Band bottom of a rectangular array of quantum dots with plane group p2mm

A particle in the infinite continuum has H = −∇²/(4π²) + V. The cell is spanned by perpendicular vectors of lengths 1 and 1.25. With centres in fractional coordinates, V = −0.6 in a disc of radius 0.39 centred at (0, 1/2); and V = 0 elsewhere. Bound its least energy E₀.

Bounds are rounded outwards (lower ones down, upper ones up), and each term in a sum's upper bound is rounded up. Percentage widths come from the printed numbers.

The discs fill f = π×0.39²/1.25 ≈ 0.382269 of the cell. So ⟨V⟩ ≈ −0.229361, its variance is σ² ≈ 0.08501, and −0.6 ≤ E₀ ≤ −0.2293. Wave vectors are listed in the reciprocal basis, so exp(2πi G·r) is periodic for integers G = (h, j), and |G|² = h² + 0.64j². The ground state is periodic, and every wave but the constant has kinetic energy t = |G|² ≥ 0.64. Temple's bound is ⟨V⟩ − σ²/(0.64 − 0.6 − ⟨V⟩) ≥ −0.545. Capping all those t at 0.64 lowers H to 0.64 + V minus 0.64 times the projector on the constant. So E is a lower bound if 0.64 + V − E is positive, with harmonic mean at least 0.64. At E = −0.3637 that mean is 1/(0.382269/0.4037 + 0.617731/1.0037) ≈ 0.64005.

The Fourier coefficients are V(G) = V f F S, where F = 2J₁(x)/x at x = 2π|G| × radius, and S is the mean of exp(−2πi G·r) over the centres. Let w sum |V(G)|² over a set of equivalent G, so that by Parseval the w total σ². Off the constant, H ≥ t − 0.6, so by the Schur complement any E below 0.04 with Σ w/(t − 0.6 − E) ≤ ⟨V⟩ − E is a lower bound. Try E = −0.3558, with F and w calculated from unrounded values:

G | count | t | x | F | S | w | w/(t − 0.2442) ≤
(0, 1) | 2 | 0.64 | 1.96 | 0.591 | −1 | 0.03671 | 0.09275
(1, 0) | 2 | 1 | 2.45 | 0.415 | 1 | 0.018155 | 0.02403
(1, 1) | 4 | 1.64 | 3.14 | 0.182 | −1 | 0.006991 | 0.00501
(0, 2) | 2 | 2.56 | 3.92 | −0.018 | 1 | 3.43×10⁻⁵ | 0.00002
(1, 2) | 4 | 3.56 | 4.62 | −0.113 | 1 | 0.00271 | 0.00082
(2, 0) | 2 | 4 | 4.90 | −0.128 | 1 | 0.00174 | 0.00047
(2, 1) | 4 | 4.64 | 5.28 | −0.131 | −1 | 0.00361 | 0.00083
(0, 3) | 2 | 5.76 | 5.88 | −0.101 | −1 | 0.00108 | 0.00020

The remaining 0.0140, or 16% of σ², has t ≥ 6.56 and adds at most 0.00222. The total, 0.12635, is under ⟨V⟩ − E ≥ 0.12643, so E₀ ≥ −0.3558, which beats −0.3637.

In real space, cut out a disc of radius 0.5 around each dot, with a free (Neumann) wall, which can only lower the energy. These don't overlap, and H ≥ 0 between them. At E = −0.3987 the radial solution J₀(qr) has q ≈ 2.819, no node, and u′/u ≈ −1.843 at r = 0.39. The outer solution, with decay rate 3.967 and no slope at the wall, has the lower value −1.844 there. Joined, they make a positive u with Hu ≥ Eu, so E₀ ≥ −0.3987, which is no better than −0.3558.

Now keep all waves below t = Λ, and write [g] for a function's matrix in them. Schur's bound subtracts ([V²] − [V]²)/(Λ − 0.6 − E) from [V]. Capping the kinetic energy at Λ replaces [V] by [1/(Λ + V − E)]⁻¹ − Λ + E, since a positive g is at least [1/g]⁻¹. Either way, E is a lower bound if t plus that matrix has no eigenvalue below E.

waves | Λ | Ritz (upper) | Schur | capped | width/(⟨V⟩ − E₀) | time
1 | 0.640 | −0.22 | −0.42 | −0.37 | 176% | 3 ms
9 | 2.56 | −0.3122 | −0.3218 | −0.3209 | 10% | 4 ms
23 | 6.56 | −0.3139 | −0.3164 | −0.3162 | 2.7% | 5 ms
71 | 18.6 | −0.31466 | −0.31513 | −0.31512 | 0.54% | 12 ms
199 | 51.6 | −0.314781 | −0.314882 | −0.314881 | 0.12% | 60 ms
603 | 153 | −0.314810 | −0.314830 | −0.314830 | 0.023% | 0.7 s

So −0.314830 ≤ E₀ ≤ −0.314810. From 71 waves on, the width falls about as Λ^−1.5. The Ritz state has kinetic energy 0.080, and 66% of its weight in the discs, which fill 38%.

Second-order perturbation theory has Σw/t ≈ 0.05736 + 0.01816 + 0.00426 + 0.00001 + 0.00076 + 0.00044 + 0.00078 + 0.00019, plus at most 0.00214. Its energy, in [−0.3135, −0.3113], is provably too high.

At other strengths:

V scaled by | ⟨V⟩ | capped, one wave | E₀ from 199 waves
−1 | 0.2294 | 0.1325 | [0.16091, 0.16100]
0.25 | −0.0573 | −0.0661 | [−0.06266, −0.06264]
1 | −0.2294 | −0.3637 | [−0.314881, −0.314781]
4 | −0.9174 | −2.0469 | [−1.83019, −1.82933]